Is there a gap in a qutrit chain with the moves 01 ↔ 20 and 12 ↔ 21 ↔ 22?

Each site of an infinite chain has the states |0⟩, |1⟩, |2⟩, and H = Σhᵢ, where hᵢ acts on 2 consecutive sites as P₁ + 2P₂ + P₃, with orthogonal projectors on
P₁: 2|01⟩ + 3|20⟩
P₂: 2|12⟩ − |21⟩ + 2|22⟩
P₃: the span of |02⟩, |11⟩
Bound Δ, the infimum of the positive spectrum over all finite defects and domain walls between zero-energy states.

All bounds are rounded outwards (lower ones down, upper ones up). The percentage width comes from the printed bounds, as does the percentage after “at least”, which is rounded down.

The moves conserve the count N(1) + N(2). Up to period 3, the repeating pattern on which no term acts is 0.

Upper bounds. H maps a finite defect in such patterns only to other shapes and positions of it, and any positive level among these is at least Δ. A search of hundreds of defects for low levels gave these examples:
- …000 102 000…, …000 2002 000…, …000 1001 000… and …000 20001 000… form a closed class, which stays in place. On it 13H = [[26,6,6,0], [6,44,0,6], [6,0,8,6], [0,6,6,26]]. Here the lowest level is (26 − 6√13)/13 ≤ 0.3359.
- …000 1 000… and …000 2 000… form a closed class, which stays in place. On it 13H = [[4,6], [6,22]]. Here the lowest level is (13 − 3√13)/13 ≤ 0.167950.

On 3 sites, h₁+h₂ splits the strings on which it acts into connected classes:
001 020: [[4,6], [6,22]]/13, characteristic polynomial 13x² − 26x + 4, eigenvalues (13 − 3√13)/13, (13 + 3√13)/13
002 (and 2 more with this spectrum): 1
010 200: [[4,6], [6,9]]/13, eigenvalues 0, 1
011 101 120 201 210 220: [[153,0,0,54,0,0], [0,36,54,0,0,0], [0,54,185,0,−52,104], [54,0,0,117,0,54], [0,0,−52,0,26,−52], [0,0,104,54,−52,185]]/117, characteristic polynomial x(x − 1)(2197x⁴ − 10985x³ + 15925x² − 6539x + 522), eigenvalues 0, 0.105, 0.501, 1, 1.66, …
012 021 022 202: [[140,−52,104,54], [−52,143,−52,0], [104,−52,221,0], [54,0,0,198]]/117, characteristic polynomial (x − 1)(13x³ − 65x² + 90x − 28), eigenvalues 0.437, 1, 1.76, 2.81
111: 2
112 121 122 211 212 221 222: [[17,−4,8,0,0,0,0], [−4,10,−4,−4,0,8,0], [8,−4,16,0,−4,0,8], [0,−4,0,11,0,−4,0], [0,0,−4,0,10,−4,4], [0,8,0,−4,−4,10,−4], [0,0,8,0,4,−4,16]]/9, eigenvalues 0, 0.214, 0.798, 1.32, 2, …

A short certificate, checked exactly, is M = 0.1{h₁,h₂} + 0.28{h₂,h₃} + 0.62{h₃,h₄} + 0.4{h₁,h₃} + 0.6{h₂,h₄} + {h₁,h₄} + ΣᵢΣ_P aᵢ(P) g(P) Pᵢ ≥ 0, where h = Σg(P) P:
projector | g | a₁, a₂, a₃, a₄ | g − Σa
P₁ | 1 | 0.05, 0.15, 0.28, 0.43 | 0.09
P₂ | 2 | 0.14, 0.54, 0.95, 0.28 | 0.09
P₃ | 1 | 0.05, 0.2, 0.65, 0.01 | 0.09
The anticommutators have total weight 1 at each distance up to 3, as in H², and farther terms commute and have products ≥ 0. So the translates of M add up to at most H² − 0.09H, and Δ ≥ 0.09.

Lower bounds. Let εₘ be the least nonzero level of m consecutive terms with open ends. Terms more than 1 apart commute, so their products are ≥ 0, and ‖h‖ ≤ 2. Squaring the block and adding its translates, as Knabe did, then gives Δ ≥ (mεₘ − 2)/(m − 1), which no length below makes positive. More flexibly, a semidefinite program makes Σᵢⱼhᵢhⱼ/(m − |i − j|) − γΣhᵢ/m + Y⊗1 − 1⊗Y ≥ 0 on the block, where Y acts on the excited states of m − 1 terms, within each class of strings that they connect. Over all translates Y cancels and only distant products are missing, so H² ≥ γH and Δ ≥ γ.
m | largest matrix | εₘ ≥ | in the class of | unknowns in Y | γ | seconds
2 | 7 | 0.1045 | 011 | 4 | fails (≈ −1.0) | 0.03
3 | 16 | 0.0452 | 0111 | 54 | 0.106 | 0.1
4 | 48 | 0.0452 | 01110 | 441 | 0.167949 | 0.4
5 | 128 | 0.0452 | 011100 | – | not run | 0.09
6 | 320 | 0.0452 | 0111000 | – | not run | 0.3

What mattered at m = 4. Each version of that inequality is limited by a worst block state (uncertified), whose products at distance 0, 1, … add up to about the best γ, in units of its energy. With Y = 0 it has 26, 49, 25, ≈0% of its energy on successive terms, whereas Y forces equal shares.
version | % of its energy in the leading parts of h | products by distance | γ
Y = 0 | P₂: 47, P₁: 38, P₃: 15 | 1.471, −1.989, 0.184, ≈0 | none
no products beyond distance 1 | P₃: 40, P₁: 37, P₂: 23 | 1.228, −1.262 | none
full | P₁: 50, P₃: 50 | 1.000, −0.832, ≈0, ≈0 | 0.167949

So 0.167949 ≤ Δ ≤ 0.167950, a width of under 0.001% of the upper bound. The level ε₆ ≤ 0.0453, with 19, 46, 35, ≈0, ≈0, ≈0% of its energy on successive terms, lies at least 73% below Δ: the ends put it inside the bulk gap.